Four bosons in a lattice of four wells, in one dimension

Four bosons (ħ = m = 1) move in the continuum between hard walls at x = ±8, in the potential v(x) = cos(πx/2). They have the softened dipolar repulsion w(r) = 0.5/(r² + 0.5625)^(3/2). E is the lowest level, and E′ the second level.

Bounds, including those on one-particle levels and Onsager's cost, are rounded outwards (lower ones down, upper ones up). Gaps come from the printed numbers.

The lowest one-particle levels are:
orbital | free wavenumber | energy to first order in v | certified at least
1 | (1/16)π | 0.0193 + 0 | −0.3226
2 | (1/8)π | 0.0771 + 0 | −0.3040
3 | (3/16)π | 0.1735 + 0 | −0.2835
4 | (1/4)π | 0.3084 − 0.5000 | −0.2744
Dropping w gives E ≥ −4 × 0.3226 = −1.2904.

Onsager: w is positive definite, so the four particles with countercharges 0.5, 0.6, 0.6 and 0.5 at −6, −2, 2 and 6 have energy ≥ 0, self-terms included. In place of their repulsion, v gains 0.5w(|x + 6|) + 0.6w(|x + 2|) + 0.6w(|x − 2|) + 0.5w(|x − 6|), at a cost of ½(4 + 0.5² + 0.6² + 0.6² + 0.5²)w(0) + 0.96w(4) + 0.6w(8) + 0.25w(12) ≤ 3.102. The new levels give E ≥ 4 × 0.069 − 3.102 = −2.826, worse than dropping w.

A preliminary trial state gives E ≤ −1.15. Bazley's inequality w ≥ P[P(w + c)⁻¹P]⁻¹P − c holds for any projection P and shift c > 0. If P keeps the orbital products with energy under the cutoff −1.15 + 6c, all others stay at or above −1.15, and a finite matrix gives the bound. Projected singly, the pairs in the orbitals (1,1,1,1), even or odd under exchange, would trade means for harmonic means:
pair | number | ⟨w⟩ | 1/⟨1/(w + 0.15)⟩ − 0.15
(1,1) even | 6 | 0.221 | 0.063
First order is about −1.2904 + 6 × 0.221 ≈ 0.036. The cutoff −0.25 keeps 35 states and gives −1.158. The best trial state's main configurations in the first eight orbitals have these uncertified weights.
orbitals | energy | in that matrix's lowest state | in the best trial state
(1,1,1,3) | −3 × 0.3226 − 0.2835 = −1.2513 | 0.1336 | 0.1240
(1,2,3,4) | −0.3226 − 0.3040 − 0.2835 − 0.2744 = −1.1845 | 0.1212 | 0.1224
(2,2,2,2) | −4 × 0.3040 = −1.2160 | 0.1053 | 0.1031
(1,3,3,3) | −0.3226 − 3 × 0.2835 = −1.1731 | 0.0842 | 0.0866
(1,1,2,2) | −2 × 0.3226 − 2 × 0.3040 = −1.2532 | 0.0887 | 0.0822
(1,1,2,4) | −2 × 0.3226 − 0.3040 − 0.2744 = −1.2236 | 0.0748 | 0.0724
(1,1,4,4) | −2 × 0.3226 − 2 × 0.2744 = −1.1940 | 0.0648 | 0.0647
all others | – | 0.3274 | 0.3446

Rayleigh–Ritz gives upper bounds, and gaps are relative to w's effect, 0.138.
c | cutoff | states | lower | upper | gap | time
0.15 | −0.25 | 35 | −1.1575 | −1.1511 | 4.6% | 0.10 s
0.3 | 0.65 | 115 | −1.1547 | −1.1519 | 2.0% | 0.14 s
0.5 | 1.85 | 284 | −1.15308 | −1.15245 | 0.46% | 0.26 s
1 | 4.85 | 1155 | −1.15268 | −1.15254 | 0.10% | 1.9 s
At the fixed cutoff 1.85, c = 0.025 gives −1.15448, c = 0.25 gives −1.15337, c = 0.5 gives −1.15308 and c = 0.55 gives only the omitted states' 1.85 − 6 × 0.55 = −1.45. Altogether −1.15268 ≤ E ≤ −1.15254.

The same method encloses the other states.
state | bound without w | main orbitals and weight | lower | upper | minus E
second level | −1.2718 | (1,1,1,2), 35% | −0.685 | −0.670 | [0.46754, 0.48268]
third level | −1.2532 | (1,1,1,1), 34% | −0.684 | −0.669 | [0.46854, 0.48368]

Other repulsions give:
w | E | E′ − E
0.05/(r² + 0.5625)^(3/2) | [−1.21994, −1.21955] | [0.03174, 0.03293]
0.125/(r² + 0.5625)^(3/2) | [−1.19315, −1.19271] | [0.09691, 0.10125]
0.25/(r² + 0.5625)^(3/2) | [−1.17570, −1.17530] | [0.21930, 0.23270]
0.75/(r² + 0.5625)^(3/2) | [−1.13303, −1.13280] | [0.64580, 0.71503]